Weighted clusters for the transverse-field Ising antiferromagnet on the pendant-spin maple-leaf lattice, J = (1, 1, 1, 1), h = 1.2

Spins 1/2 with Pauli matrices X, Y, Z sit on the infinite maple-leaf lattice with one extra site hanging from every site. Its 2D cell has twelve sites (A1 to A6, B1 to B6), and A6(0,−1) is A6 shifted by (0,−1) cells. Each cell's 21 bonds form four symmetry classes:
class 1, J₁ = 1: A1–A2, A1–A5, A2–A5, A3–A4, A3–A6, A4–A6 (making triangles)
class 2, J₂ = 1: A1–A6(0,−1), A2–A3, A4–A5(−1,0) (making dimers)
class 3, J₃ = 1: A1–A3(0,−1), A1–A4(1,0), A2–A4, A2–A6(0,−1), A3–A5, A5–A6(1,0) (making hexagons)
class 4, J₄ = 1: A1–B1, A2–B4, A3–B5, A4–B3, A5–B6, A6–B2 (to the pendant sites, making dimers)
H = Σ J ZᵢZⱼ − h Σ Xᵢ counts each bond once, with h = 1.2. Bound the ground-state energy per site, e.

Bounds are rounded outwards (lower ones down, upper ones up). Gaps and percentages come from the printed numbers.

Let z₁, z₂, z₃, z₄ be the means of ⟨ZZ⟩ over each class and x(A), x(B) those of ⟨X⟩ over each letter's sites. Then e = 0.5 z₁ + 0.25 z₂ + 0.5 z₃ + 0.5 z₄ − 0.6 x(A) − 0.6 x(B). A site's X term anticommutes with its half of its bonds, of norm 3 at an A site and 0.5 at a B site. Their squares add, so e ≥ −(1/2)√(1.2² + 3²) − (1/2)√(1.2² + 0.5²) ≥ −2.2656.

Any state bounds e from above. These repeat a unit along the given cell vectors, perhaps with commuting or disjoint gates on top, so that interval arithmetic can evaluate them on the infinite lattice.
optimized unit | repeated by | e ≤
24 unentangled spins | (1,2) (1,0) | −1.4969
24 spins with 42 commuting gates exp(−iθSᶻSᶻ), one a bond, in local axes | (1,2) (1,0) | −1.5161
one 16-site, one 4-site and four 1-site clusters | (1,2) (1,0) | −1.5095
one 16-site, one 4-site and four 1-site clusters joined by four 4-site gates | (1,2) (1,0) | −1.5167

For Anderson's cluster bound, spread one cell's total couplings, 6 for z₁, 3 for z₂, 6 for z₃, 6 for z₄, −7.2 for x(A) and −7.2 for x(B), over the matching terms in a cluster, to make an operator W. Averaged over its symmetry copies, ⟨W⟩ = 12e in the ground state, so e ≥ λ/12 for its lowest eigenvalue λ. The weights can be tuned, and other terms added with weights that cancel over equivalent places, since neither changes that average. These are five of 35 clusters tried with tuned weights, each the best trade-off of bound and simplicity in its size range, except III, picked as a weaker contrast:
I, A1 with five of its six neighbours: A1, A4(1,0), A5, A2, A3(0,−1), B1
II, A1 with its six neighbours and one further site: A1, A4(1,0), A5, A2, A6(0,−1), A3(0,−1), B1, B5(0,−1)
III, a class-2 bond with six of its eight neighbours: A1, A6(0,−1), A2, A3(0,−1), A5, A4(0,−1), B1, B2(0,−1)
IV, a class-2 bond with its eight neighbours: A1, A6(0,−1), A2, A3(0,−1), A5, A4(0,−1), A4(1,0), A5(−1,−1), B1, B2(0,−1)
V, a class-1 triangle with its nine neighbours: A1, A2, A5, A3, A4(1,0), A6(0,−1), A4, A3(0,−1), A6(1,0), B1, B4, B6

The table has certified lower bounds on e, with the number of free weights in brackets. The gap is from a row's best bound to the best trial state's energy, relative to that energy's magnitude, 1.5167.
cluster | sites | bonds by class | equal weights | tuned weights | added pair terms | added three-site terms | gap | seconds
I | 6 | 3+1+2+1 | −1.8106 | −1.5846 (7) | −1.5696 (13) | −1.5686 (17) | 3.4% | 0.2
II | 8 | 4+2+3+2 | −1.6705 | −1.5655 (13) | −1.5593 (36) | −1.5571 (96) | 2.7% | 3
III | 8 | 6+1+2+2 | −1.8153 | −1.5942 (4) | −1.5917 (8) | −1.5897 (12) | 4.8% | 0.3
IV | 10 | 6+3+4+2 | −1.6729 | −1.5626 (7) | −1.5592 (18) | −1.5574 (43) | 2.7% | 3
V | 12 | 6+3+6+3 | −1.6035 | −1.5567 (4) | −1.5559 (8) | not run | 2.6% | 11
On V, tuned weights close 54% of the gap from −1.6035 and added pair terms 0.92%. The 6 sites of I beat the 8 of III by 0.0211.

Number the sites of V from 1 to 12. Each row's terms share its weight evenly.
for | terms | equal weight | mean in a ground state of that W | tuned weight
z₁ | 1–2, 1–3, 2–3 | 3 | −0.296 | 4.8
z₁ | 4–7, 5–9, 6–8 | 3 | −0.431 | 1.2
z₂ | 1–6, 2–4, 3–5 | 3 | 0.091 | 3
z₃ | 1–5, 2–6, 3–4 | 3 | −0.608 | 3.3
z₃ | 1–8, 2–7, 3–9 | 3 | −0.496 | 2.7
z₄ | 1–10, 2–11, 3–12 | 6 | −0.579 | 6
x(A) | 1, 2, 3 | −2.4 | 0.515 | −5.7
x(A) | 4, 5, 6 | −2.4 | 0.721 | −0.6
x(A) | 7, 8, 9 | −2.4 | 0.724 | −0.9
x(B) | 10, 11, 12 | −7.2 | 0.812 | −7.2
Equal weights let x(A) be 0.515 on site 1 but 0.724 on the equivalent site 7. Tuning gives these two terms the weights −1.9 and −0.30, and both means become 0.598 in a mixture of the tuned W's lowest states. With these rounded weights, interval Cholesky factorization proves W ≥ −18.6802, so e ≥ −1.5567.

That optimum still tells apart operators that the lattice makes equivalent. Added terms equalize the set below, the best of up to four tried, using one of the four further free weights.
added terms | mean beforehand | weight
Y₁Y₅, Y₂Y₆, Y₃Y₄ | 0.188 | 0.5
Y₁Y₈, Y₂Y₇, Y₃Y₉ | 0.164 | −0.5
The ten earlier weights are now 5.3, 0.7, 3, 4.4, 1.6, 6, −5.8, −0.9, −0.5, −7.2. With this rounding, W ≥ −18.6744, so e ≥ −1.5562, a gain of 0.0005. The table's −1.5559 comes from a separate certificate, with all eight free weights tuned to seven decimals.

The best lower bound is the table's entry for V with added pair terms, whose certificate isn't printed. So −1.5559 ≤ e ≤ −1.5167, which is 0.0198 to 0.0590 below the unentangled state's −1.4969. Diagonalizing 12 sites with periods (1,0) (0,1) gives an uncertified −1.4102, which the upper bound rules out for the infinite lattice.
uncertified mean | optimum of cluster V | best trial state | difference × coefficient in e
z₁ | −0.2824 | −0.2838 | −0.0007
z₂ | 0.0615 | 0.1207 | 0.0148
z₃ | −0.6184 | −0.6930 | −0.0373
z₄ | −0.5177 | −0.5373 | −0.0098
x(A) | 0.5951 | 0.4953 | 0.0599
x(B) | 0.8415 | 0.8211 | 0.0122
The last column adds up to 0.0391, which differs from cluster V's gap of 0.0392 owing to rounding.

Retuning cluster IV, without added terms, at other values of h gives these bounds, beside some of its uncertified means:
h | e ≥ | x(A) | x(B)
0.45 | −1.1530 | 0.19 | 0.43
0.7 | −1.2533 | 0.35 | 0.62
0.95 | −1.3929 | 0.49 | 0.76
1.45 | −1.7538 | 0.70 | 0.89
1.7 | −1.9601 | 0.77 | 0.93
2.2 | −2.4010 | 0.86 | 0.96
Used as a trial state at another h, the original ground state has energy e + (−0.5 x(A) − 0.5 x(B))(h − 1.2), which can't be below that row's bound. Since e ≤ −1.5167, h = 2.2 gives 0.5 x(A) + 0.5 x(B) ≤ (−2.4010 + 1.5167)/(−1) ≤ 0.885 and h = 0.7 gives 0.5 x(A) + 0.5 x(B) ≥ (−1.2533 + 1.5167)/0.5 ≥ 0.526.